How much charge puts AlH¹³⁺'s 1sσ level at −78.125?

An electron in ℝ³ has H = −½Δ − λ(13/r_A + 1/r_B) in atomic units, with A and B fixed 0.12 apart. 1sσ is the lowest level with axial angular momentum 0. We enclose the coupling λ at which its energy is −78.125.

Bounds are rounded outwards (lower ones down, upper ones up), and the denominator ⟨P·WP⟩ is rounded down. Gaps come from the printed bounds.

Put ξ = (r_A+r_B)/0.12, η = (r_B−r_A)/0.12 and ψ = e^(−0.75ξ)P(ξ,η). Times 2r_Ar_B, the equation becomes LP = λWP, with W = 1.68ξ + 1.44η ≥ 0.24 and
LP = −(ξ²−1)(P_ξξ − 1.5P_ξ) − 2ξ(P_ξ − 0.75P) − (1−η²)(P_ηη − 0.5625P) + 2ηP_η.
L is symmetric for the weight e^(−1.5ξ), under which ξ and η are independent, with ⟨ξ⟩ = 5/3, ⟨ξ²⟩ = 29/9, ⟨η²⟩ = 1/3, ⟨η⁴⟩ = 1/5, ⟨η⁶⟩ = 1/7, ⟨η⁸⟩ = 1/9 and ⟨η¹⁰⟩ = 1/11.

λ is the lowest eigenvalue of this problem, and Temple's bound needs a floor ρ under the second. The values of 1/λ are the eigenvalues of the attraction relative to −½Δ + 78.125. For one charge Z they are (2/25)Z times 1 (once), 1/2, 1/3, …, from hydrogen's levels at m = 0. By Weyl's inequality, the sum's second is at most A's second plus B's first. So 1/λ₂ ≤ (26/25)(1/2) + (2/25)(1), and ρ = 5/3 will do. Adding the two top ones already gives λ ≥ 25/28.

L acts as
L(1) = 0.5625 + 1.5ξ − 0.5625η²,
L(η) = 2.5625η + 1.5ξη − 0.5625η³,
L(η²) = −2 + 6.5625η² + 1.5ξη² − 0.5625η⁴,
L(η³) = −6η + 12.5625η³ + 1.5ξη³ − 0.5625η⁵,
so P = 19 + 13η + 5η² + η³ has LP = 0.6875 + 28.5ξ + 27.3125η + 19.5ξη + 22.125η² + 7.5ξη² + 5.25η³ + 1.5ξη³ − 2.8125η⁴ − 0.5625η⁵ and WP = 31.92ξ + 27.36η + 21.84ξη + 18.72η² + 8.4ξη² + 7.2η³ + 1.68ξη³ + 1.44η⁴.
Then ⟨P·LP⟩/⟨P·WP⟩ ≈ 1528.395/1662.387, the mean, is between 0.91939 and 0.9194, so λ ≤ 0.9194. The residual f = LP − 0.92WP is
0.6875 − 0.8664ξ + 2.1413η − 0.5928ξη + 4.9026η² − 0.228ξη² − 1.374η³ − 0.0456ξη³ − 4.1373η⁴ − 0.5625η⁵.
Averaged over η, f² is about 2.973 − 3.312ξ + 1.021ξ², and its exact coefficients give ⟨f²⟩ ≤ 0.744. The variance is at most ⟨f²/W⟩/⟨P·WP⟩, and W ≥ 0.24 puts that under 0.744/(0.24×1662.387) ≤ 0.00187. Temple's bound, mean − variance/(ρ − mean), is λ ≥ 0.91939 − 0.00187/(5/3 − 0.9194) ≥ 0.9168.

Goerisch's device recovers what W ≥ 0.24 wastes: for any polynomial w, ⟨f²/W⟩ ≤ 2⟨fw⟩ − ⟨Ww²⟩ + ⟨(f−Ww)²⟩/0.24. From 3.10 at w = 0, the best w of degrees (0,1) in ξ and η gives 2.67 (λ ≥ 0.91724), (1,2) gives 1.39 (λ ≥ 0.91827), (1,4) gives 0.536 (λ ≥ 0.91895), (2,6) gives 0.322 (λ ≥ 0.91913) and (4,8) gives 0.256 (λ ≥ 0.91918).

At w = 0, dropping any term but the 19 from 19 + 13η + 5η² + η³ leaves only λ ≤ 1.02 without 13η, [0.605, 0.929] without 5η² and [0.899, 0.920] without η³.

Lehmann's method maximizes Temple's bound over all P of given degrees in ξ and η, still with ρ = 5/3. The small w has the same degrees as P, and the large w, which the gap refers to, one more in ξ and two more in η. Each row raises whichever degree turns out to help more.
degrees | λ ≥ (small w) | λ ≥ (large w) | λ ≤ | gap/λ | time
(0,0) | none | 0.701 | 1.027 | 35% | 1 ms
(0,1) | 0.777 | 0.900 | 0.928 | 3.0% | 2 ms
(0,2) | 0.9093 | 0.9176 | 0.9197 | 0.23% | 3 ms
(0,3) | 0.91787 | 0.91907 | 0.91939 | 0.035% | 4 ms
(1,3) | 0.919037 | 0.919248 | 0.919331 | 0.0090% | 10 ms
(2,3) | 0.919174 | 0.919282 | 0.919328 | 0.0050% | 20 ms
(2,4) | 0.919291 | 0.919314 | 0.919325 | 0.0012% | 30 ms
(3,4) | 0.9193152 | 0.9193213 | 0.9193243 | 0.00033% | 60 ms
(4,4) | 0.9193205 | 0.9193230 | 0.9193242 | 0.00013% | 0.1 s

By scaling, charges 13 and 1 at the distance 0.12λ have the energy (−78.125)/λ². By the virial theorem, distance times energy falls as they part, so AlH¹³⁺ at 0.12 has 1sσ below (−78.125)/0.919325 ≤ −84.98.